Exactly solvable pieces for the spin-1 Heisenberg model on a four-coordinated cubic net, J = (1, 1/3)

Spins 1 sit on an infinite four-coordinated cubic net. Its 3D cell has eight sites (A1 to A8), and A8(0,0,1) is A8 shifted by (0,0,1) cells. Each cell's 16 bonds form two symmetry classes:
class 1, J₁ = 1: A1–A2, A1–A3, A1–A4, A2–A5, A2–A6, A3–A5, A3–A7, A4–A6, A4–A7, A5–A8, A6–A8, A7–A8 (making 8-site groups)
class 2, J₂ = 1/3: A1–A8(0,0,1), A2–A7(0,−1,0), A3–A6(−1,0,0), A4–A5(1,1,1) (making dimers)
H = Σ J Sᵢ·Sⱼ counts each bond once, with ħ = 1. Bound the ground-state energy per site, e.

Decimal bounds are rounded outwards (lower ones down, upper ones up). Gaps and percentages come from the printed numbers.

Let cₖ be the mean of ⟨S·S⟩ over class k. The classes have 3/2 and 1/2 bonds per site, so e = (3/2)c₁ + (1/6)c₂. An operator inequality on a small piece, averaged over its symmetry copies, constrains c₁ and c₂ in any state. Minimizing e under such constraints gives a lower bound. A piece's sites are numbered as listed, and a sum of spins shares its letter with its quantum number.

Single bonds allow −2 ≤ c₁, c₂ ≤ 1, so e ≥ −10/3, with the optimum c = (−2, −2).

Stars.
(a) On the three-arm star {A1, A2, A3, A4}, K = S₂+S₃+S₄ and T = S₁+K give S₁·K = (1/2)T(T+1) − (1/2)K(K+1) − 1, with minimum −4 at (K, T) = (3, 2) (next −3 at (2, 1), then −2 at (1, 0)). Its three bonds of class 1 give 3c₁ ≥ −4, which the last optimum's −6 violates.
(b) On the four-arm star {A1, A2, A3, A4, A8(0,0,1)}, K = S₂+S₃+S₄+S₅ and T = S₁+K give S₁·K = (1/2)T(T+1) − (1/2)K(K+1) − 1, with minimum −5 at (K, T) = (4, 3) (next −4 at (3, 2), then −3 at (2, 1)). Its bonds 1–2, 1–3, 1–4 (class 1) and 1–5 (class 2) give 3c₁ + c₂ ≥ −5, which the last optimum's −8 violates.
By (a) and (b), e = (1/3)(3c₁) + (1/6)(3c₁ + c₂) ≥ −4/3 − 5/6 = −13/6, now at c = (−4/3, −1).

Complete multipartite pieces.
(c) On the square {A1, A5, A2, A3} (opposite corners first), K = S₁+S₂, L = S₃+S₄ and T = K+L give K·L = (1/2)T(T+1) − (1/2)L(L+1) − (1/2)K(K+1), with minimum −6 at (K, L, T) = (2, 2, 0) (next −5 at (2, 2, 1)). Its four bonds of class 1 give 4c₁ ≥ −6, which the last optimum's −16/3 satisfies.
They gain nothing, as c = (−4/3, −1) still satisfies the one inequality kept for these pieces.

Trial states give upper bounds.
Put A2, A3, A4 and A8 down and A1, A5, A6 and A7 up in every cell. Then 12 of 12 and 4 of 4 bonds are antiparallel, so c = (−1, −1) and e ≤ −5/3 < −1.6666.
On each antiparallel bond of class 1, with i up and j down, now apply exp(−2iθ SˣᵢSʸⱼ), and write s = sin θ, u = cos θ. These gates commute, and a partner of spin S shortens a site's mean spin by u^(2S). Summing 2S over a site's partners gives m = 6. With g = uᵐ⁻¹, a gated bond's ⟨S·S⟩ is multiplied by gᵢgⱼ + s(gᵢ + gⱼ), and any other's by u^(2S) for each partner that its ends don't share:
  c₁ = −u¹⁰ − 2su⁵
  c₂ = −u¹²
At s = 0.16, c ≈ (−1.178299, −0.855901) and e ≤ −1.9100.
Or isolate the squares {A1, A5, A2, A3} and {A4, A8, A6, A7}, repeated in every cell. Rotation-averaged ground states make all other bonds vanish. On {A1, A5, A2, A3}, the levels are those of (c). So e ≤ (−2 × 6)/8 = −3/2 = −1.5.

Each row keeps the pieces above it, except in the last column. Gaps run from the exact fractions above to the −1.9100 of the gated state, relative to its magnitude.
pieces added | inequalities kept for these pieces (the strongest for each left side) | e ≥ | gap | e ≥ from these and single bonds
single bonds | 4 | −3.3334 | 75% | −3.3334
stars | 4 | −2.1667 | 13% | −2.1667
complete multipartite pieces | 1 | −2.1667 | 13% | −2.5834
The last column also rests on:
  for complete multipartite pieces, e = (1/6)c₂ + (3/8)(4c₁) ≥ −1/3 − 9/4 = −31/12
Of the inequalities kept in all rows together, two aren't printed above, as no bound in the table needs them.

So −2.1667 ≤ e ≤ −1.9100. The gated state leaves slack 0.4651 in (a) and 0.6092 in (b). Multiplied by 1/3 and 1/6, that is 60% and 40% of the gap of 0.2567. With e ≤ −1.9100, the inequalities above force −1.334 ≤ c₁ ≤ −1.076; −1.770 ≤ c₂ ≤ 0.540. Separable pairs have c₁ ≥ −1, so there are entangled bonds in class 1.

Varying J₂ alone needs no new inequality. The bound is then a broken line:
J₂ | optimal c | e ≥
0 to 1 | (−4/3, −1) | −2 − (1/2)J₂
1 to 2 | (−1, −2) | −3/2 − J₂